A strict-correlation bound on the ground state of four electrons hopping on 10 sites in a row

A finite lattice model has four spin-polarized electrons, at most one per site. The sites are at A 0, B 1, C 2, D 3, E 4, F 5, G 6, H 7, J 8, K 9. The Coulomb pair energy 36/r is rounded to w = 36, 18, 12, 9, 7, 6, 5, 5, 4 at distances r = 1, 2, 3, 4, 5, 6, 7, 8, 9. A trap 2r² around E gives the rounded site energies v = A 32, B 18, C 8, D 2, E 0, F 2, G 8, H 18, J 32, K 50. With n_i counting the particles on site i, the Hamiltonian is Ĥ = T + Σ v_i n_i + W, where W is the total repulsion and T hops with amplitude −t = −15 along the bonds AB, BC, CD, DE, EF, FG, GH, HJ, JK. E₀ is its lowest eigenvalue.

Bounds are rounded outwards (lower ones down, upper ones up). Gaps come from the printed numbers.

The pair energies are
   B  C  D  E  F  G  H  J  K
A 36 18 12  9  7  6  5  5  4
B    36 18 12  9  7  6  5  5
C       36 18 12  9  7  6  5
D          36 18 12  9  7  6
E             36 18 12  9  7
F                36 18 12  9
G                   36 18 12
H                      36 18
J                         36

Upper bounds. Without hopping, the best configuration (list of occupied sites) is BDFH, with repulsion 18 + 9 + 6 + 18 + 9 + 18 = 78 and site energy 40, so E₀ ≤ 118. A trial vector from diagonalizing 210 states gives E₀ ≤ 49.93, with ⟨n⟩ = A 0.31, B 0.55, C 0.31, D 0.59, E 0.36, F 0.55, G 0.37, H 0.41, J 0.45, K 0.11 (rounding makes them total 4.01). Gaps are relative to the 68.07 that hopping gains.

Lower bounds. For any potential u, Ĥ = (T + Σ (v_i + u_i) n_i) + (W − Σ u_i n_i). The first part describes free fermions, and is at least the sum of its lowest filled levels, which are rounded down here. The second is classical, and is at least its minimum over the 210 configurations.
1. Take u = 0. The filled levels sum to −24.65 − 14.20 − 4.21 + 5.34 = −37.72. The classical minimum is 52, at ADGK. So E₀ ≥ 14.28 (gap 52%).
2. Take u = −v, which leaves bare hopping. The filled levels sum to −28.79 − 25.24 − 19.65 − 12.47 = −86.15. The classical minimum is 78 + 40 = 118, at BDFH. So E₀ ≥ 31.85 (gap 27%).
3. Take the mean field of the trial occupations, Σ_{j≠i} w_ij ⟨n_j⟩, rounded and shifted: u = (2, 5, 24, 15, 27, 17, 21, 13, 1, 0). The filled levels sum to −4.78 + 2.34 + 9.31 + 15.04 = 21.91. The classical minimum is 69 − 72 = −3, at CEGK. So E₀ ≥ 18.91 (gap 46%).
4. Maximize over u, which is Kohn–Sham theory with the strictly correlated functional, and round: u = (9, 18, 27, 29, 31, 29, 27, 18, 9, 0). The filled levels sum to 4.07 + 10.68 + 17.15 + 24.80 = 56.70. The classical minimum is 78 − 94 = −16, at ACEG (tied with 9 others). So E₀ ≥ 40.70 (gap 14%).

Before u is rounded, mixtures of the free ground states and of the classical minima share one density, A 0.25, B 0.52, C 0.38, D 0.54, E 0.44, F 0.53, G 0.40, H 0.44, J 0.40, K 0.11 (uncertified; rounding makes them total 4.01). The determinant of the filled levels is itself a trial state, with energy at most 51.9. The gap of 9.23 has two sources: the trial vector lies 1.59 above step 4's sum of levels and 7.64 above its classical minimum. Eight of the vector's likeliest configurations are
configuration | repulsion W | Σu | W − Σu above its minimum | probability
BDFH | 18 + 9 + 6 + 18 + 9 + 18 = 78 | 94 | 0 | 0.087
BDFJ | 18 + 9 + 5 + 18 + 7 + 12 = 69 | 85 | 0 | 0.080
BDGJ | 18 + 7 + 5 + 12 + 7 + 18 = 67 | 83 | 0 | 0.052
ADFH | 12 + 7 + 5 + 18 + 9 + 18 = 69 | 85 | 0 | 0.046
ADFJ | 12 + 7 + 5 + 18 + 7 + 12 = 61 | 76 | 1 | 0.040
BEGJ | 12 + 7 + 5 + 18 + 9 + 18 = 69 | 85 | 0 | 0.037
BDGH | 18 + 7 + 6 + 12 + 9 + 36 = 88 | 92 | 12 | 0.026
BEFJ | 12 + 9 + 5 + 36 + 9 + 12 = 83 | 87 | 12 | 0.026

Changing the hopping, with u optimized anew and each gap relative to that hopping's gain:
t | E₀ ≥, with u = 0 | E₀ ≥, best u | E₀ ≤ | gap
1 | 63.7 | 115.23 | 117.18 | 238%
2 | 62.8 | 110.56 | 114.89 | 139%
8 | 45.8 | 79.21 | 87.81 | 28%
15 | 14.2 | 40.70 | 49.93 | 14%
20 | −11.0 | 12.63 | 22.09 | 9.9%
80 | −346.0 | −329.56 | −319.81 | 2.2%